The equation of state of the Kondo lattice model on the chain

Spin-½ electrons move on an infinite one-dimensional lattice. Each site i also has a localized spin ½, labelled i′. The bonds are j–(j+1). Each site has two bonds.

  H = −Σ_bonds t T_ij + Σ_sites J_K S_i·S_i′,

with T_ij = Σ_σ (c†_iσ c_jσ + h.c.), n_i = n_i↑ + n_i↓ and S_i the spin at i. Here t = 1 and J_K = 6. Let e(n) be the ground-state energy per site at n electrons per site. What do bounds on it prove about the chemical potential, the charge gap at n = 1 and phase separation?

Bounds are rounded outwards (lower ones down, upper ones up), and the lines' intercepts down; a tiny safety margin can shift even round values. Percentages come from the printed numbers.

Lower bounds come from Anderson's argument. In a symmetry-averaged state equivalent terms have equal means, so one cell of H − μ Σ n_i has the same mean as any cluster operator h with the same total coefficient for each type of term. That mean is at least the lowest level of h over all particle numbers. The coefficients are optimized on the sites 0 1 2, and then on 0 1 2 3 4, there with T_ij and S_i·S_j allowed on further pairs, in 2 s a point. Upper bounds are from matrix-product states of bond dimension up to 56. The gap between the two is given relative to the energy that the upper bound gains over uncorrelated sites, filled at random so as to minimize just the on-site terms.

At n = 1, with sites numbered from 1 as listed, the coefficients on three sites round to
  h = −(T_12 + T_23)/2 + 0.02(S_1·S_1′ + S_3·S_3′)/2 + 5.98 S_2·S_2′.
With 0, 1, 2, … electrons the lowest levels are about 0.00, −4.594, −4.606, −4.613, −4.606, −4.594, 0.00. The proved minimum gives e ≥ −4.6135.

The table's other lower bounds, including all those on 5 sites, come from separate certificates that are not shown. Unless stated otherwise, what follows uses the better lower bound in each row. Each certificate holds at every density, as a line of slope μ below e(n).
n | lower bound, 3 sites | lower bound, 5 sites | upper bound | uncorrelated sites | gap | the better bound's line
1/4 | −1.4521 | −1.4252 | −1.4088 | −1.1250 | 5.8% | −0.0777 − 5.39n
1/3 | −1.9360 | −1.8680 | −1.8481 | −1.5000 | 5.7% | −0.1227 − 5.236n
1/2 | −2.7278 | −2.6823 | −2.6574 | −2.2500 | 6.1% | −0.3948 − 4.575n
2/3 | −3.4655 | −3.3967 | −3.3715 | −3.0000 | 6.8% | −0.7474 − 3.974n
3/4 | −3.7645 | −3.7225 | −3.6985 | −3.3750 | 7.4% | −0.8365 − 3.848n
1 | −4.6135 | −4.6127 | −4.6124 | −4.5000 | 0.27% | −4.6127
5/4 | −3.7645 | −3.7225 | −3.6985 | −3.3750 | 7.4% | −8.5325 + 3.848n
Exactly, e(0) = 0 and e(2) = 0.

Since e is convex, its slopes on either side of n lie between those of any chords to a lower and a higher density. The best chords give:
  n = 1/4: μ ≥ (−1.4252 − 0)/0.25 ≥ −5.71 and μ ≤ (−1.8481 + 1.4252)/(1/12) ≤ −5.07
  n = 1/3: μ ≥ (−1.8680 + 1.4088)/(1/12) ≥ −5.52 and μ ≤ (−2.6574 + 1.8680)/(1/6) ≤ −4.73
  n = 1/2: μ ≥ (−2.6823 + 1.8481)/(1/6) ≥ −5.01 and μ ≤ (−3.3715 + 2.6823)/(1/6) ≤ −4.13
  n = 2/3: μ ≥ (−3.3967 + 2.6574)/(1/6) ≥ −4.44 and μ ≤ (−4.6124 + 3.3967)/(1/3) ≤ −3.64
  n = 3/4: μ ≥ (−3.7225 + 3.3715)/(1/12) ≥ −4.22 and μ ≤ (−4.6124 + 3.7225)/0.25 ≤ −3.55
  n = 1: μ ≥ (−4.6127 + 3.6985)/0.25 ≥ −3.66 and μ ≤ (−3.6985 + 4.6127)/0.25 ≤ 3.66
  n = 5/4: μ ≥ (−3.7225 + 4.6124)/0.25 ≥ 3.55 and μ ≤ (0 + 3.7225)/0.75 ≤ 4.97
The charge gap at n = 1, the jump of the slope, is at most 3.66 + 3.66 = 7.32. Chords cannot show that it is positive.

If two densities coexist, e is linear between them. That rules out these pairs, and any that enclose them:
  0 and 1/3: mixed with weights 1/4 and 3/4, they have energy at least −1.4010, but e(1/4) ≤ −1.4088;
  1/4 and 1/2: mixed with weights 2/3 and 1/3, they have energy at least −1.8443, but e(1/3) ≤ −1.8481;
  1/3 and 2/3: mixed with weights 1/2 and 1/2, they have energy at least −2.6324, but e(1/2) ≤ −2.6574;
  1/2 and 1: mixed with weights 1/2 and 1/2, they have energy at least −3.6475, but e(3/4) ≤ −3.6985;
  3/4 and 5/4: mixed with weights 1/2 and 1/2, they have energy at least −3.7225, but e(1) ≤ −4.6124;
  1 and 2: mixed with weights 3/4 and 1/4, they have energy at least −3.4596, but e(5/4) ≤ −3.6985.

At a given μ the density minimizes e − μn. A line a + sn and a trial value Φ of e − μn then require a + (s − μ)n ≤ Φ.
  At μ = −3.5 the state with n = 1 reaches −1.1124, so n ≥ (−1.1124 + 0.8365)/(−3.848 + 3.5) ≥ 0.79 and n ≤ (−1.1124 + 4.6127)/(0 + 3.5) ≤ 1.01.
  At μ = −1.5 the state with n = 1 reaches −3.1124, so n ≥ (−3.1124 + 0.8365)/(−3.848 + 1.5) ≥ 0.96 and n ≤ (−3.1124 + 4.6127)/(0 + 1.5) ≤ 1.01.
  At μ = 0 the state with n = 1 reaches −4.6124, so n ≥ (−4.6124 + 0.8365)/(−3.848) ≥ 0.98 and n ≤ (−4.6124 + 8.5325)/3.848 ≤ 1.02.
  At μ = 2 the state with n = 1 reaches −6.6124, so n ≥ (−6.6124 + 4.6127)/(0 − 2) ≥ 0.99 and n ≤ (−6.6124 + 8.5325)/(3.848 − 2) ≤ 1.04.